Sturmian bounds for H₉⁸⁺ as a piece of the square lattice

Nuclei 1–9, each of charge 1, are fixed in the xy plane at (0,0), (1,0), (1,1), (1,2), (1,3), (2,3), (3,3), (4,3) and (4,4), in units of 0.5. An electron in ℝ³, at distances r₁, …, r₉ from them, has H = −½Δ − 1/r₁ − … − 1/r₉ in atomic units. We enclose its ground energy E.

Bounds are rounded outwards (lower ones down, upper ones up), and the ratios Mv/v up for E's lower bound and down for its upper one. Gaps and percentages of −E come from the printed bounds.

The point group C₂v makes the sites within {1,9}, {2,8}, {3,7} and {4,6} equivalent. The table gives the distances Rᵢⱼ, the potential of the other charges Zⱼ, and ⟨H⟩ (rounded up) in each nucleus's own 1s orbital. Distances, overlaps and matrices are shown rounded, but used unrounded.
site | to 1,9 | to 2,8 | to 3,7 | to 4,6 | to 5 | Σ Zⱼ/Rᵢⱼ | 1s energy
1 | 2.83 | 0.5, 2.5 | 0.707, 2.12 | 1.12, 1.80 | 1.58 | 6.72 | −5.18
2 | 0.5, 2.5 | 2.12 | 0.5, 1.80 | 1, 1.58 | 1.5 | 7.73 | −5.52
3 | 0.707, 2.12 | 0.5, 1.80 | 1.41 | 0.5, 1.12 | 1 | 9.04 | −6.11
4 | 1.12, 1.80 | 1, 1.58 | 0.5, 1.12 | 0.707 | 0.5 | 9.39 | −6.30
5 | 1.58 (×2) | 1.5 (×2) | 1 (×2) | 0.5 (×2) | – | 8.60 | −6.04
Site 4 gives E ≤ −6.30, and merging all 9 units of charge gives E ≥ −40.5.

In the inner product of −½Δ + k²/2, k/rᵢ = Σₙ Pᵢₙ/n, where Pᵢₙ projects on the n² Sturmians of shell n about site i (hydrogen orbitals, all with exponent k). So H ≥ −k²/2 exactly when K = Σ ZᵢPᵢₙ/n is at most k (Birman–Schwinger). Past shell N, replacing 1/n by 1/(N+1) raises K and gives a lower bound on E, while replacing it by 0 gives an upper bound. As Σₙ Pᵢₙ = 1, either leaves a finite matrix.

For N = 1, K ≤ 4.5 + ½Σ ZᵢPᵢ₁, and that sum's nonzero eigenvalues are those of Mᵢⱼ = S(Rᵢⱼ)Zⱼ, with the overlap S(R) = (1+kR)e^(−kR). For a positive v, the top one lies between the least and greatest (Mv)ᵢ/vᵢ (Collatz–Wielandt). At k = 5.4, S(0.5) = 0.249, S(0.707) = 0.106, S(1) = 0.029, S(1.12) = 0.017, S(1.41) = 0.0042, S(1.5) = 0.0028, S(1.58) = 0.0019, S(1.80) = 0.00064 and the rest are under 0.0005. Here are M, with its columns summed over equivalent sites, and a v:
M | 1,9 | 2,8 | 3,7 | 4,6 | 5 | v | Mv/v
1 | 1.000 | 0.249 | 0.106 | 0.017 | 0.002 | 1 | 1.374
2 | 0.249 | 1.000 | 0.249 | 0.031 | 0.003 | 1 | 1.532
3 | 0.106 | 0.249 | 1.004 | 0.265 | 0.029 | 1 | 1.654
4 | 0.017 | 0.031 | 0.265 | 1.106 | 0.249 | 1 | 1.669
5 | 0.004 | 0.006 | 0.058 | 0.497 | 1 | 1 | 1.565
So K ≤ 4.5 + 1.669/2 ≤ 5.4, and E ≥ −14.58.
For the upper bound, K ≥ Σ ZᵢPᵢ₁. At k = 2.8, S(0.5) = 0.592, S(0.707) = 0.411, S(1) = 0.231, S(1.12) = 0.180, S(1.41) = 0.095, S(1.5) = 0.078, S(1.58) = 0.065, S(1.80) = 0.039, S(2.12) = 0.018, S(2.5) = 0.0073 and S(2.83) = 0.0032. Here are M, with its columns summed over equivalent sites, and a v:
M | 1,9 | 2,8 | 3,7 | 4,6 | 5 | v | Mv/v
1 | 1.003 | 0.599 | 0.430 | 0.219 | 0.065 | 3 | 2.865
2 | 0.599 | 1.018 | 0.631 | 0.296 | 0.078 | 3 | 3.390
3 | 0.430 | 0.631 | 1.095 | 0.772 | 0.231 | 5 | 2.888
4 | 0.219 | 0.296 | 0.772 | 1.411 | 0.592 | 6 | 2.805
5 | 0.130 | 0.156 | 0.462 | 1.184 | 1 | 5 | 3.053
So K reaches 2.805 ≥ 2.8, and E ≤ −3.92.

More shells, with k tuned, give these bounds in interval arithmetic. Only functions invariant under C₂v are needed, as the ground state is positive.
N | functions | tail 9/(N+1) | lower | upper | gap/(−E) | time
1 | 5 | 9/2 | −14.1 | −4.1 | 114% | 30 ms
2 | 19 | 3 | −10.1 | −6.0 | 47% | 20 ms
3 | 47 | 9/4 | −9.13 | −7.43 | 19% | 20 ms
4 | 93 | 9/5 | −8.88 | −8.19 | 7.9% | 30 ms
6 | 258 | 9/7 | −8.78 | −8.66 | 1.4% | 60 ms
8 | 550 | 1 | −8.761 | −8.726 | 0.40% | 0.3 s
12 | 1659 | 9/13 | −8.7548 | −8.7473 | 0.086% | 3.0 s
From N = 8 to 12 the gap falls like N^−3.8. The upper bound passes site 4's −6.30 by N = 3. An uncertified Ritz calculation in 423 Gaussians gives −8.7521.

A cut only misprices the weight beyond it. Here, uncertified, are the N = 12 trial state's weights ⟨Pᵢₙ⟩ in percent, the Gaussians' ⟨1/rᵢ⟩ = −∂E/∂Zᵢ, and the same derivative of the N = 2 lower bound.
site | n=1 | 2 | 3 | 4 | 5 | 6 | n>6 | ⟨1/rᵢ⟩ | at N=2
1 | 2.9 | 11.3 | 22.2 | 26.0 | 19.6 | 9.5 | 8.5 | 0.773 | 1.30
2 | 6.2 | 16.9 | 26.2 | 25.8 | 14.9 | 5.1 | 4.9 | 0.912 | 1.41
3 | 22.5 | 30.4 | 27.2 | 12.8 | 4.1 | 1.4 | 1.6 | 1.37 | 1.77
4 | 39.8 | 37.1 | 16.0 | 4.7 | 1.3 | 0.5 | 0.6 | 1.74 | 2.08
5 | 29.2 | 43.0 | 19.8 | 4.9 | 1.9 | 0.5 | 0.7 | 1.57 | 1.92
So ⟨−½Δ⟩ ≈ −8.752 + 2×0.773 + 2×0.912 + 2×1.37 + 2×1.74 + 1.57 ≈ 2.4. Cutting only some sites from 8 shells to 2 drops the lower bound from −8.761 to −9.235 for {1,9} (5.4% of −E), −9.115 for {2,8} (4.0%), −8.892 for {3,7} (1.5%), −8.812 for {4,6} (0.58%) and −8.790 for {5} (0.33%).

Taking one nucleus away, with the others fixed, releases its repulsion less the rise in E:
removed | N | new E | repulsion lost | net energy released
1 | 8 | [−8.057, −8.032] | [6.7207, 6.7208] | [5.997, 6.031]
2 | 8 | [−7.953, −7.924] | [7.7252, 7.7253] | [6.894, 6.931]
3 | 8 | [−7.634, −7.599] | [9.0418, 9.0419] | [7.886, 7.929]
4 | 8 | [−7.305, −7.266] | [9.3902, 9.3903] | [7.901, 7.948]
5 | 10 | [−7.382, −7.365] | [8.5982, 8.5983] | [7.208, 7.233]
These bounds don't decide whether losing 3 or 4 releases most.